A sum of squares for free fermions on a graph of six sites and six bonds

The c are fermion operators, and n = c†c. There are N particles. Enclose the lowest eigenvalue E₀ of
  (a) H = −n₁ + 3n₃ − n₄ − (3c†₁c₂ + 3c†₂c₃ + 3c†₃c₄ + 3c†₄c₅ + 3c†₄c₆ + 3c†₅c₆ + h.c.); N = 2
  (b) H = n₁ + 2n₂ + n₃ − (2c†₁c₂ + 3c†₂c₃ + 2c†₃c₄ + 2c†₄c₅ + 2c†₄c₆ + 3c†₅c₆ + h.c.); N = 2

Bounds are rounded outwards (lower ones down, upper ones up). Unless stated otherwise, percentages come from the rounded numbers as printed.

(a) The aim is to write the energy as a constant plus squares A†A, whose means cannot be negative. H is unchanged by complex conjugation and the site permutation (5 6). Average the ground state over the group that these generate, and write ≃ between operators that then have equal means. Then H ≃ −n₁ + 3n₃ − n₄ − 6c†₁c₂ − 6c†₂c₃ − 6c†₃c₄ − 12c†₄c₅ − 6c†₅c₆. Take
  A₁ = 3c₁ − 8c₂ + 7c₃ − 2c₄
    A₁†A₁ = 9n₁ + 64n₂ + 49n₃ + 4n₄ − (24c†₁c₂ − 21c†₁c₃ + 6c†₁c₄ + 56c†₂c₃ − 16c†₂c₄ + 14c†₃c₄ + h.c.) ≃ 9n₁ + 64n₂ + 49n₃ + 4n₄ − 48c†₁c₂ + 42c†₁c₃ − 12c†₁c₄ − 112c†₂c₃ + 32c†₂c₄ − 28c†₃c₄
  A₂ = c₁ − 3c₃ + 4c₄ − 5c₅ + 2c₆
    A₂†A₂ = n₁ + 9n₃ + 16n₄ + 25n₅ + 4n₆ − (3c†₁c₃ − 4c†₁c₄ + 5c†₁c₅ − 2c†₁c₆ + 12c†₃c₄ − 15c†₃c₅ + 6c†₃c₆ + 20c†₄c₅ − 8c†₄c₆ + 10c†₅c₆ + h.c.) ≃ n₁ + 9n₃ + 16n₄ + 29n₅ − 6c†₁c₃ + 8c†₁c₄ − 6c†₁c₅ − 24c†₃c₄ + 18c†₃c₅ − 24c†₄c₅ − 20c†₅c₆
  A₃ = 3c†₁ + 4c†₂ + c†₃ + c†₄
    A₃†A₃ = 27 − 9n₁ − 16n₂ − n₃ − n₄ − (12c†₁c₂ + 3c†₁c₃ + 3c†₁c₄ + 4c†₂c₃ + 4c†₂c₄ + c†₃c₄ + h.c.) ≃ 27 − 9n₁ − 16n₂ − n₃ − n₄ − 24c†₁c₂ − 6c†₁c₃ − 6c†₁c₄ − 8c†₂c₃ − 8c†₂c₄ − 2c†₃c₄
  A₄ = c†₁ − 3c†₃ − 12c†₄ − 9c†₅ − 9c†₆
    A₄†A₄ = 316 − n₁ − 9n₃ − 144n₄ − 81n₅ − 81n₆ + (3c†₁c₃ + 12c†₁c₄ + 9c†₁c₅ + 9c†₁c₆ − 36c†₃c₄ − 27c†₃c₅ − 27c†₃c₆ − 108c†₄c₅ − 108c†₄c₆ − 81c†₅c₆ + h.c.) ≃ 316 − n₁ − 9n₃ − 144n₄ − 162n₅ + 6c†₁c₃ + 24c†₁c₄ + 36c†₁c₅ − 72c†₃c₄ − 108c†₃c₅ − 432c†₄c₅ − 162c†₅c₆
Let W = 2A₁†A₁ + 6A₂†A₂ + 8A₃†A₃ + A₄†A₄, and compare it with the energy term by term:
operator | coefficient in W | in 48H
c†₁c₂ | 2·(−48) + 8·(−24) = −288 | −288
c†₂c₃ | 2·(−112) + 8·(−8) = −288 | −288
c†₃c₄ | 2·(−28) + 6·(−24) + 8·(−2) − 72 = −288 | −288
c†₄c₅ | 6·(−24) − 432 = −576 | −576
c†₅c₆ | 6·(−20) − 162 = −282 | −288
n₁ | 2·9 + 6 + 8·(−9) − 1 = −49 | −48
n₃ | 2·49 + 6·9 + 8·(−1) − 9 = 135 | 144
n₄ | 2·4 + 6·16 + 8·(−1) − 144 = −48 | −48
c†₁c₃ | 2·42 + 6·(−6) + 8·(−6) + 6 = 6 | 0
c†₁c₄ | 2·(−12) + 6·8 + 8·(−6) + 24 = 0 | 0
n₂ | 2·64 + 8·(−16) = 0 | 0
c†₂c₄ | 2·32 + 8·(−8) = 0 | 0
c†₁c₅ | 6·(−6) + 36 = 0 | 0
c†₃c₅ | 6·18 − 108 = 0 | 0
n₅ | 6·29 − 162 = 12 | 0
1 | 8·27 + 316 = 532 | 0
So 48H ≃ W − 532 + n₁ + 9n₃ − 12n₅ − 6c†₁c₃ − 6c†₅c₆. As ⟨W⟩ ≥ 0 and products of n's have means in [0, 1] and the other terms in [−½, ½], E₀ ≥ (−532 − 12 − 3 − 3)/48 = −275/24 ≥ −11.4584.

For an upper bound, fill the orthogonal orbitals (−1, −1, 0, 2, 2, 2) and (4, 4, 2, 2, 1, 1). Then γᵢⱼ = ⟨c†ᵢcⱼ⟩ is the sum of vᵢvⱼ/|v|² over the orbitals v, so γ₁₁ = γ₂₂ = γ₁₂ = 19/42, γ₃₃ = γ₃₄ = 2/21, γ₄₄ = 8/21, γ₅₅ = γ₆₆ = γ₅₆ = 13/42, γ₂₃ = 4/21, γ₄₅ = γ₄₆ = 1/3. This gives −6·(19/42) − 6·(4/21) − 6·(2/21) − 12·(1/3) − 6·(13/42) = −72/7 from the hopping and −19/42 + 3·(2/21) − 8/21 = −23/42 from the site terms. So ⟨H⟩ = −65/6 ≤ −10.8333.

Hence −11.4584 ≤ E₀ ≤ −10.8333, a gap of 6.1% of the energy that the trial state gains by hopping (10.286). Numerically (uncertified) E₀ ≈ −10.9026, so the lower bound has 89% of the slack. Of the unrounded lower bound's slack in the ground state, in shares rounded to add up, the squares in turn hold 18%, 4%, 25%, 3%, and the leftover terms 50%.

(b) Average as before. Then H ≃ n₁ + 2n₂ + n₃ − 4c†₁c₂ − 6c†₂c₃ − 4c†₃c₄ − 8c†₄c₅ − 6c†₅c₆. Take
  A₁ = 8c₂ − 10c₃ + 5c₄ − 2c₆
    A₁†A₁ = 64n₂ + 100n₃ + 25n₄ + 4n₆ − (80c†₂c₃ − 40c†₂c₄ + 16c†₂c₆ + 50c†₃c₄ − 20c†₃c₆ + 10c†₄c₆ + h.c.) ≃ 64n₂ + 100n₃ + 25n₄ + 4n₅ − 160c†₂c₃ + 80c†₂c₄ − 32c†₂c₅ − 100c†₃c₄ + 40c†₃c₅ − 20c†₄c₅
  A₂ = 3c₂ − 6c₄ − 4c₅ + 9c₆
    A₂†A₂ = 9n₂ + 36n₄ + 16n₅ + 81n₆ − (18c†₂c₄ + 12c†₂c₅ − 27c†₂c₆ − 24c†₄c₅ + 54c†₄c₆ + 36c†₅c₆ + h.c.) ≃ 9n₂ + 36n₄ + 97n₅ − 36c†₂c₄ + 30c†₂c₅ − 60c†₄c₅ − 72c†₅c₆
  A₃ = 3c₁ − 2c₂
    A₃†A₃ = 9n₁ + 4n₂ − (6c†₁c₂ + h.c.) ≃ 9n₁ + 4n₂ − 12c†₁c₂
  A₄ = c†₂ + 2c†₃ + 5c†₄ + 5c†₅ + 5c†₆
    A₄†A₄ = 80 − n₂ − 4n₃ − 25n₄ − 25n₅ − 25n₆ − (2c†₂c₃ + 5c†₂c₄ + 5c†₂c₅ + 5c†₂c₆ + 10c†₃c₄ + 10c†₃c₅ + 10c†₃c₆ + 25c†₄c₅ + 25c†₄c₆ + 25c†₅c₆ + h.c.) ≃ 80 − n₂ − 4n₃ − 25n₄ − 50n₅ − 4c†₂c₃ − 10c†₂c₄ − 20c†₂c₅ − 20c†₃c₄ − 40c†₃c₅ − 100c†₄c₅ − 50c†₅c₆
  (Σn − 2) ≃ −2 + n₁ + n₂ + n₃ + n₄ + 2n₅, whose mean is 0
Let W = 4A₁†A₁ + 7A₂†A₂ + 40A₃†A₃ + 4A₄†A₄ − 252(Σn − 2):
operator | in W | in 120H
c†₁c₂ | 40·(−12) = −480 | −480
c†₂c₃ | 4·(−160) + 4·(−4) = −656 | −720
c†₃c₄ | 4·(−100) + 4·(−20) = −480 | −480
c†₄c₅ | 4·(−20) + 7·(−60) + 4·(−100) = −900 | −960
c†₅c₆ | 7·(−72) + 4·(−50) = −704 | −720
n₁ | 40·9 − 252 = 108 | 120
n₂ | 4·64 + 7·9 + 40·4 + 4·(−1) − 252 = 223 | 240
n₃ | 4·100 + 4·(−4) − 252 = 132 | 120
c†₂c₄ | 4·80 + 7·(−36) + 4·(−10) = 28 | 0
c†₂c₅ | 4·(−32) + 7·30 + 4·(−20) = 2 | 0
c†₃c₅ | 4·40 + 4·(−40) = 0 | 0
n₄ | 4·25 + 7·36 + 4·(−25) − 252 = 0 | 0
n₅ | 4·4 + 7·97 + 4·(−50) − 252·2 = −9 | 0
1 | 4·80 − 252·(−2) = 824 | 0
So 120H ≃ W − 824 + 12n₁ + 17n₂ − 12n₃ + 9n₅ − 64c†₂c₃ − 28c†₂c₄ − 2c†₂c₅ − 60c†₄c₅ − 16c†₅c₆. Thus E₀ ≥ (−824 − 12 − 32 − 14 − 1 − 30 − 8)/120 = −7.675.

For an upper bound, take the state (unnormalized; a ket lists its sites' occupations, and its own creation operators stand in the order of those sites):
  3|100100⟩ + 3|100010⟩ + 3|100001⟩ + |011000⟩ + 5|010100⟩ + 6|010010⟩ + 6|010001⟩ + 5|001100⟩ + 6|001010⟩ + 6|001001⟩ + 3|000110⟩ + 3|000101⟩ on sites 1, 2, 3, 4, 5 and 6, with ⟨c†₁c₂⟩ = 17/80, ⟨c†₂c₃⟩ = 97/240, ⟨c†₃c₄⟩ = 41/240, ⟨c†₄c₅⟩ = ⟨c†₄c₆⟩ = 23/80, ⟨c†₅c₆⟩ = 3/8, ⟨n₁⟩ = 9/80, ⟨n₂⟩ = ⟨n₃⟩ = 49/120
This gives −4·(17/80) − 6·(97/240) − 4·(41/240) − 8·(23/80) − 6·(3/8) = −1021/120 from the hopping and 9/80 + 3·(49/120) = 107/80 from the site terms. So ⟨H⟩ = −1721/240 ≤ −7.1708.

Hence −7.675 ≤ E₀ ≤ −7.1708, a gap of 5.9% of the energy that the trial state gains by hopping (8.508). Numerically E₀ ≈ −7.2264, so the lower bound has 89% of the slack. The squares hold 1%, under 1%, 2%, 1%, and the leftover terms 96%.